Weighted cluster bounds for the pair-hopping model on the tetrahelix at n = 2/3

Spin-½ electrons move on an infinite one-dimensional lattice. The bonds are of three types:
  α (first neighbours): j–(j+1), with t = 1, W = −2
  β (second neighbours): j–(j+2), with t = 0.5, W = −0.5
  γ (third neighbours): j–(j+3), with t = 0.25, W = −0.12
Each site has six bonds.

  H = Σ_bonds [−t T_ij − W P_ij] + Σ_sites U d_i,

with T_ij = Σ_σ (c†_iσ c_jσ + h.c.), n_i = n_i↑ + n_i↓, d_i = n_i↑ n_i↓ and P_ij = c†_i↑ c†_i↓ c_j↓ c_j↑ + h.c. Here U = 2. There are n = 2/3 electrons per site, and e is the ground-state energy per site. How well do clusters of 2 to 8 sites bound e from below?

Bounds are rounded outwards (lower ones down, upper ones up), and levels are rounded down unless marked “about”. Unless stated otherwise, gaps and percentages come from the printed numbers.

Single bonds. Sharing each site's terms equally among its bonds writes H − μ Σ n_i, with μ = −1, as a sum of two-site operators h.
  α, 1 per cell: h = −T_12 + 2 P_12 + (1/3)(d_1 + d_2) + (1/6)(n_1 + n_2). With N = 0 to 4 electrons the lowest levels are 0, −5/6, −4/3, −1/6 and 4/3.
  β, 1 per cell: h = −0.5 T_12 + 0.5 P_12 + (1/3)(d_1 + d_2) + (1/6)(n_1 + n_2). The levels are 0, −1/3, −1/3, 1/3 and 4/3.
  γ, 1 per cell: h = −0.25 T_12 + 0.12 P_12 + (1/3)(d_1 + d_2) + (1/6)(n_1 + n_2). The levels are 0, −1/12, 0.0110, 7/12 and 4/3.
A cell has ⟨Σ n_i⟩ = 2/3, so e ≥ −1.3334 − 0.3334 − 0.0834 − 1 × 2/3 ≥ −2.4169.

Upper bounds come from trial states. Uncorrelated sites, filled at random so as to minimize just the on-site terms, have energy 0. A Hartree–Fock state in a tripled cell (local spins up to 0.23, hardly any net spin) gives e ≤ −0.8574. Matrix-product states of bond dimension 16, 40 and 100 give e ≤ −1.0362, −1.0407 and −1.0418. A gap is the distance from a lower bound to −1.0418, relative to the energy 1.0418 gained over the uncorrelated sites.

Anderson's clusters. Averaging a ground state over the lattice's symmetries keeps its energy and gives equivalent terms equal means. So if a cluster operator h has the same total coefficient, for each type of term, as one cell of H − μ Σ n_i, then e − (2/3)μ = ⟨h⟩, which is at least the lowest level λ of h over all sectors of particle number and Sᶻ. Each bound has its own best μ, and a cluster's means refer to a mixture of the lowest states of h with the right density. The table gives the lower bound on e when each total is shared equally, and when the shares are optimized.
row | sites | shape | bonds | largest sector | equal weights | optimized | gap | seconds
(a) | 0 1 3 | triangle | 1α 1β 1γ | 9 | −1.8370 | −1.8111 | 74% | <0.1
(b) | 0 1 2 3 | complete graph | 3α 2β 1γ | 36 | −1.3124 | −1.3001 | 25% | <0.1
(c) | 0 1 2 3 4 | seven triangles | 4α 3β 2γ | 100 | −1.1846 | −1.1435 | 9.8% | 0.1
(d) | 0 1 2 3 4 5 | ten triangles | 5α 4β 3γ | 400 | −1.1975 | −1.1326 | 8.7% | 0.4
(e) | 0 1 2 3 4 5 6 | 13 triangles | 6α 5β 4γ | 1225 | −1.1373 | −1.0960 | 5.2% | 1
(f) | 0 1 2 3 4 5 6 7 | 16 triangles | 7α 6β 5γ | 4900 | −1.1179 | −1.0820 | 3.9% | 8
With equal weights (d) loses to some smaller cluster. Optimized, (e) with 7 sites beats every equal-weight row.

Number the sites as listed, from 1. Row (a) has bonds α 12, β 23, γ 13. Its optimized weights, at μ = 0, round to
  h = −T_12 − 0.5 T_23 − 0.25 T_13 + 2 P_12 + 0.5 P_23 + 0.12 P_13 + 0.58 d_1 + 1.05 d_2 + 0.37 d_3 + 0.01 n_1 + 0.03 n_2 − 0.04 n_3.
With 0, 1, 2, … electrons the lowest levels are about 0.00, −1.22, −1.811, −1.50, −1.26, 0.10, 2.00. The proved minimum gives e ≥ −1.8111.

Row (c) has bonds α 12 23 34 45, β 13 24 35, γ 14 25. Its optimized weights, at μ = 0.84, round to
  h = −0.4(T_12 + T_45)/2 − 0.6(T_23 + T_34)/2 − 0.32(T_13 + T_35)/2 − 0.18 T_24 − 0.25(T_14 + T_25)/2 + 0.65(P_12 + P_45)/2 + 1.35(P_23 + P_34)/2 + 0.37(P_13 + P_35)/2 + 0.13 P_24 + 0.12(P_14 + P_25)/2 + 0.36(d_1 + d_5)/2 + 1.1(d_2 + d_4)/2 + 0.54 d_3 − 0.07(n_1 + n_5)/2 − 0.48(n_2 + n_4)/2 − 0.29 n_3.
The levels are about 0.00, −0.95, −1.666, −1.704, −1.705, −1.681, −1.61, −1.32, −0.92, −0.30, 0.32. The proved minimum gives e ≥ −1.7054 + 0.84 × 2/3 = −1.1454. A separate certificate, not shown, has less rounded coefficients, and its own minimum over all particle numbers gives −1.1435.

Row (d) has bonds α 12 23 34 45 56, β 13 24 35 46, γ 14 25 36. Its optimized weights, at μ = 0.66, round to
  h = −0.19(T_12 + T_56)/2 − 0.52(T_23 + T_45)/2 − 0.29 T_34 − 0.14(T_13 + T_46)/2 − 0.36(T_24 + T_35)/2 − 0.14(T_14 + T_36)/2 − 0.11 T_25 + 0.45(P_12 + P_56)/2 + 0.99(P_23 + P_45)/2 + 0.56 P_34 + 0.03(P_13 + P_46)/2 + 0.47(P_24 + P_35)/2 + 0.09(P_14 + P_36)/2 + 0.03 P_25 + 0.15(d_1 + d_6)/2 + 0.69(d_2 + d_5)/2 + 1.16(d_3 + d_4)/2 + 0.05(n_1 + n_6)/2 − 0.2(n_2 + n_5)/2 − 0.51(n_3 + n_4)/2.
The levels are about 0.00, −0.88, −1.527, −1.570, −1.573, −1.529, −1.48, −1.33, −1.18, −0.92, −0.50, 0.04, 0.68. The proved minimum gives e ≥ −1.5728 + 0.66 × 2/3 = −1.1328. A separate certificate with less rounded coefficients gives −1.1326.

Row (e) has bonds α 12 23 34 45 56 67, β 13 24 35 46 57, γ 14 25 36 47. In its certificate, at μ = 0.948, h is the sum over rows of the coefficient times the average of the operators.
operators | equal share | mean at equal shares (uncertified) | optimized coefficient, rounded
T_ij on α bonds, total −1:
  T_12, T_67 | 1/3 | 1.10 | −0.19
  T_23, T_56 | 1/3 | 1.00 | −0.323
  T_34, T_45 | 1/3 | 0.88 | −0.487
T_ij on β bonds, total −0.5:
  T_13, T_57 | 2/5 | 0.65 | −0.119
  T_24, T_46 | 2/5 | 0.61 | −0.236
  T_35 | 1/5 | 0.54 | −0.145
T_ij on γ bonds, total −0.25:
  T_14, T_47 | 1/2 | 0.30 | −0.069
  T_25, T_36 | 1/2 | 0.07 | −0.181
d_i, total 2:
  d_1, d_7 | 2/7 | 0.07 | 0.194
  d_2, d_6 | 2/7 | 0.04 | 0.472
  d_3, d_5 | 2/7 | 0.05 | 0.818
  d_4 | 1/7 | 0.03 | 0.516
P_ij on α bonds, total 2:
  P_12, P_67 | 1/3 | 0.07 | 0.378
  P_23, P_56 | 1/3 | 0.05 | 0.651
  P_34, P_45 | 1/3 | 0.04 | 0.971
P_ij on β bonds, total 0.5:
  P_13, P_57 | 2/5 | 0.003 | 0.081
  P_24, P_46 | 2/5 | 0.01 | 0.244
  P_35 | 1/5 | 0.01 | 0.175
P_ij on γ bonds, total 0.12:
  P_14, P_47 | 1/2 | −0.01 | 0.09
  P_25, P_36 | 1/2 | −0.01 | 0.03
n_i, total −0.948:
  n_1, n_7 | 2/7 | 0.80 | −0.047
  n_2, n_6 | 2/7 | 0.65 | −0.196
  n_3, n_5 | 2/7 | 0.63 | −0.43
  n_4 | 1/7 | 0.52 | −0.275
The levels are about 0.00, −0.81, −1.44, −1.61, −1.728, −1.728, −1.723, −1.692, −1.64, −1.53, −1.38, −1.13, −0.80, −0.40, 0.10. The proved minimum gives e ≥ −1.7281 + 0.948 × 2/3 = −1.0961. A separate certificate with less rounded coefficients gives −1.0960. Equal weights let ⟨n_1⟩ exceed ⟨n_4⟩ by 0.28, and the optimum brings both to about 0.67.

Reweighting (e) gains 0.0413, or 43% of its gap at equal weights. By the unrounded bounds of separate runs, reweighting only T_ij gives 31% of that gain, only n_i gives 17%, only d_i gives 5% and only P_ij gives 5%. Reweighting all but T_ij gives 38%, all but n_i gives 42%, all but d_i gives 77% and all but P_ij gives 87%.

The gap 0.0542 of (e) splits among the terms of H by the difference of their uncertified means:
term | coefficient per site | mean in the bound | in the best trial state | part of the gap
T_ij on α bonds | −1 | 1.0076 | 0.9879 | 0.020
T_ij on β bonds | −0.5 | 0.5657 | 0.4985 | 0.034
T_ij on γ bonds | −0.25 | 0.0377 | 0.0123 | 0.006
d_i | 2 | 0.0471 | 0.0483 | 0.002
P_ij on α bonds | 2 | 0.0555 | 0.0519 | −0.007
P_ij on β bonds | 0.5 | 0.0020 | −0.0019 | −0.002
P_ij on γ bonds | 0.12 | −0.0181 | −0.0094 | 0.001

Result: −1.0820 ≤ e ≤ −1.0418, a gap of 3.9%. The lower bound comes from row (f), by a separate certificate that is not shown. The best mean-field energy found, −0.8574, is too high by 0.1844 to 0.2246.